Saturation field of competing exchange on the star lattice, J = (0.8, −1)

Spins 1/2 sit on the infinite star lattice (3.12²). Its 2D cell has six sites (A1 to A6), and A6(0,−1) is A6 shifted by (0,−1) cells. Each cell's nine bonds form two symmetry classes:
class 1, J₁ = 0.8: A1–A2, A1–A3, A2–A3, A4–A5, A4–A6, A5–A6 (making triangles)
class 2, J₂ = −1: A1–A6(0,−1), A2–A4, A3–A5(−1,0) (making dimers)
H = Σ J Sᵢ·Sⱼ − h Σ Sᶻᵢ counts each bond once, with ħ = 1. Bound h*, the least h at which the fully polarized state is a ground state.

Bounds are rounded outwards (lower ones down, upper ones up), and a tiny safety margin can shift even round values. Gaps come from the printed bounds.

Let p₁, p₂ average the singlet projector Π = 1/4 − S·S by class, and n average ν = 1/2 − Sᶻ. A cell's energy exceeds the polarized state's by −4.8 p₁ + 3p₂ + 6hn. Since 0 ≤ Πᵢⱼ ≤ νᵢ + νⱼ, and the antiferromagnetic couplings sum to 1.6 at A1, h* ≤ 1.6.

Give a magnon, or one flipped spin, the amplitudes u = 1, 0, −1, 0, −1, 1 on A1, A2, A3, A4, A5, A6 in every cell. A bond's Π is then (Δu)²/2, and by class Σ(Δu)² is 4 × 1² + 2 × 2² = 12 and 0. So h* ≥ (0.8 × 12)/(2 × 4) = 6/5 = 1.2.

A search for compact bound states of two, three or four magnons found none that beats one magnon.

Spread the coefficients of −4.8 p₁ + 3p₂ + 6hn over a cluster to make an operator W, perhaps with added terms whose weights cancel over equivalent places. If W ≥ 0, then summing its symmetry copies shows that no state lies below the polarized one, so h* ≤ h. Here is one of 6 clusters tried with tuned weights, the best trade-off of bound and simplicity in its size range:
I, A1 with its three neighbours: A1, A6(0,−1), A2, A3
The table has the best h at which a search by Newton's method certified each, to 0.001, with the number of free weights in brackets.
cluster | sites | equal weights | tuned weights | added pair terms | added three-site terms | gap relative to 1.200 | seconds
I | 4 | 1.601 | 1.201 (3) | 1.201 (5) | 1.201 (6) | 0.083% | 0.2

At h = 1.21, number the sites of I from 1 to 4 and share out these weights evenly:
Π, class 1, total −4.8: −3.2 over 1–3, 1–4; −1.6 over 3–4
Π, class 2, total 3: 3 over 1–2
ν, total 7.26: 2.4 over 1; 0 over 2; 4.86 over 3, 4
With 1 to 4 flipped spins, W's lowest levels are 0.0059, 0.27, 2.4, 7.3. Interval Cholesky factorization proves W ≥ 0.0059 outside the polarized state, where it vanishes, so h* ≤ 1.21. The table's 1.201 comes from a separate certificate at that h, with the weights tuned to seven decimals.

The best upper bound is the table's entry for I with tuned weights, whose certificate isn't printed. So 1.200 ≤ h* ≤ 1.201. The two sides are only 0.001 apart.